Testing 15 moments of five fermion modes

The c are fermion operators, and n = c†c. Does any state have these means?
  (a) ⟨n₃⟩ = 0.45, ⟨n₄⟩ = 0.65, ⟨n₅⟩ = 0.3, ⟨n₁n₃⟩ = 0.2, ⟨n₁n₅⟩ = 0.05, ⟨n₂n₄⟩ = 0.05, ⟨n₂n₅⟩ = 0, ⟨c†₃c₅⟩ = −0.3, ⟨c†₄c₅⟩ = 0.2, ⟨n₁c†₃c₅⟩ = −0.5, ⟨n₂c†₄c₅⟩ = 0, ⟨n₅c†₁c₂⟩ = 0.2, ⟨c†₁c†₄c₃c₂⟩ = 0, ⟨c†₁c†₄c₅c₂⟩ = 0.2, ⟨c†₁c†₅c₃c₂⟩ = 0
  (b) ⟨n₃⟩ = 0.2, ⟨n₄⟩ = 0.4, ⟨n₅⟩ = 0.7, ⟨n₁n₃⟩ = 0, ⟨n₁n₅⟩ = 0.4, ⟨n₂n₄⟩ = 0.1, ⟨n₂n₅⟩ = 0.1, ⟨c†₃c₅⟩ = −0.1, ⟨c†₄c₅⟩ = −0.2, ⟨n₁c†₃c₅⟩ = 0, ⟨n₂c†₄c₅⟩ = −0.1, ⟨n₅c†₁c₂⟩ = 0.2, ⟨c†₁c†₄c₃c₂⟩ = 0, ⟨c†₁c†₄c₅c₂⟩ = −0.1, ⟨c†₁c†₅c₃c₂⟩ = 0
  (c) ⟨n₃⟩ = 0.36, ⟨n₄⟩ = 0.56, ⟨n₅⟩ = 0.94, ⟨n₁n₃⟩ = 0.2, ⟨n₁n₅⟩ = 0.62, ⟨n₂n₄⟩ = 0.52, ⟨n₂n₅⟩ = 0.02, ⟨c†₃c₅⟩ = 0.16, ⟨c†₄c₅⟩ = 0, ⟨n₁c†₃c₅⟩ = 0.02, ⟨n₂c†₄c₅⟩ = 0, ⟨n₅c†₁c₂⟩ = 0, ⟨c†₁c†₄c₃c₂⟩ = 0.08, ⟨c†₁c†₄c₅c₂⟩ = 0, ⟨c†₁c†₅c₃c₂⟩ = −0.08
  (d) ⟨n₃⟩ = 0.56, ⟨n₄⟩ = 0.08, ⟨n₅⟩ = 0.4, ⟨n₁n₃⟩ = 0.16, ⟨n₁n₅⟩ = 0.16, ⟨n₂n₄⟩ = 0, ⟨n₂n₅⟩ = 0.16, ⟨c†₃c₅⟩ = −0.18, ⟨c†₄c₅⟩ = 0.08, ⟨n₁c†₃c₅⟩ = 0.06, ⟨n₂c†₄c₅⟩ = 0, ⟨n₅c†₁c₂⟩ = 0.16, ⟨c†₁c†₄c₃c₂⟩ = −0.12, ⟨c†₁c†₄c₅c₂⟩ = −0.02, ⟨c†₁c†₅c₃c₂⟩ = −0.24

(a) For A = x₁·c†₁c₃ + x₂·c†₁c₅ + x₃·c†₂c₄ + x₄·c†₂c₅ with real x, every state has ⟨A†A⟩ = xᵀMx ≥ 0 (the G condition). Here Mᵢⱼ is the real part of ⟨Oᵢ†Oⱼ⟩, for the operators O in A. The given means are real, so the adjoint of each operator has the same mean:
  M₁₁ = ⟨n₃⟩ − ⟨n₁n₃⟩; M₁₂ = ⟨c†₃c₅⟩ − ⟨n₁c†₃c₅⟩; M₁₃ = −⟨c†₁c†₄c₃c₂⟩; M₁₄ = −⟨c†₁c†₅c₃c₂⟩
  M₂₂ = ⟨n₅⟩ − ⟨n₁n₅⟩; M₂₃ = −⟨c†₁c†₄c₅c₂⟩; M₂₄ = −⟨n₅c†₁c₂⟩
  M₃₃ = ⟨n₄⟩ − ⟨n₂n₄⟩; M₃₄ = ⟨c†₄c₅⟩ − ⟨n₂c†₄c₅⟩
  M₄₄ = ⟨n₅⟩ − ⟨n₂n₅⟩
With the given numbers, M = [[0.25, 0.2, 0, 0], [0.2, 0.25, −0.2, −0.2], [0, −0.2, 0.6, 0.2], [0, −0.2, 0.2, 0.3]]. No principal 2 × 2 minor is negative. Completing squares,
  20xᵀMx = (1/5)(5x₁ + 4x₂)² + (4/3)(−x₂ + 3x₃ + x₄)² + (1/105)(7x₂ − 40x₄)² − (74/7)x₄².

The squared forms are independent, so a negative coefficient makes xᵀMx negative for some x, and no state has these means. For example, A = c†₁c₃ − 2c†₁c₅ − c†₂c₅ demands ⟨n₃⟩ + 5⟨n₅⟩ − 4⟨c†₃c₅⟩ − ⟨n₁n₃⟩ − 4⟨n₁n₅⟩ − ⟨n₂n₅⟩ + 4⟨n₁c†₃c₅⟩ − 4⟨n₅c†₁c₂⟩ + 2⟨c†₁c†₅c₃c₂⟩ ≥ 0, but 0.45 + 5·0.3 − 4·(−0.3) − 0.2 − 4·0.05 + 4·(−0.5) − 4·0.2 = −0.05.

(b) With the given numbers, M = [[0.2, −0.1, 0, 0], [−0.1, 0.3, 0.1, −0.2], [0, 0.1, 0.3, −0.1], [0, −0.2, −0.1, 0.6]]. Completing squares,
  10xᵀMx = (1/2)(2x₁ − x₂)² + (1/3)(x₂ + 3x₃ − x₄)² + (1/78)(13x₂ − 10x₄)² + (57/13)x₄².

No square has a negative coefficient, which proves nothing by itself. But the means are those of −|10010⟩ + 2|10001⟩ − |01010⟩ + |01001⟩ + |00110⟩ + |00101⟩ + |00011⟩ (created in the order of the modes), of squared norm 10.

(c) With the given numbers, M = [[0.16, 0.14, −0.08, 0.08], [0.14, 0.32, 0, 0], [−0.08, 0, 0.04, 0], [0.08, 0, 0, 0.92]]. Completing squares,
  50xᵀMx = 2(−2x₁ + x₃)² + (1/16)(7x₁ + 16x₂)² + (2/23)(2x₁ + 23x₄)² − (1255/368)x₁².

No state has these means: A = 2c†₁c₃ − c†₁c₅ + 2c†₂c₄ demands 4⟨n₃⟩ + 4⟨n₄⟩ + ⟨n₅⟩ − 4⟨c†₃c₅⟩ − 4⟨n₁n₃⟩ − ⟨n₁n₅⟩ − 4⟨n₂n₄⟩ + 4⟨n₁c†₃c₅⟩ − 8⟨c†₁c†₄c₃c₂⟩ + 4⟨c†₁c†₄c₅c₂⟩ ≥ 0, but 4·0.36 + 4·0.56 + 0.94 − 4·0.16 − 4·0.2 − 0.62 − 4·0.52 + 4·0.02 − 8·0.08 = −0.08.

(d) With the given numbers, M = [[0.4, −0.24, 0.12, 0.24], [−0.24, 0.24, 0.02, −0.16], [0.12, 0.02, 0.08, 0.08], [0.24, −0.16, 0.08, 0.24]]. Completing squares,
  50xᵀMx = (4/3)(3x₁ − 2x₂ + x₃ + 3x₄)² + (1/2)(4x₁ − 2x₂ + x₃)² + (14/3)(x₂ + x₃)² − (5/2)x₃².

No state has these means: A = c†₁c₃ + c†₁c₅ − c†₂c₄ demands ⟨n₃⟩ + ⟨n₄⟩ + ⟨n₅⟩ + 2⟨c†₃c₅⟩ − ⟨n₁n₃⟩ − ⟨n₁n₅⟩ − ⟨n₂n₄⟩ − 2⟨n₁c†₃c₅⟩ + 2⟨c†₁c†₄c₃c₂⟩ + 2⟨c†₁c†₄c₅c₂⟩ ≥ 0, but 0.56 + 0.08 + 0.4 + 2·(−0.18) − 0.16 − 0.16 − 2·0.06 + 2·(−0.12) + 2·(−0.02) = −0.04.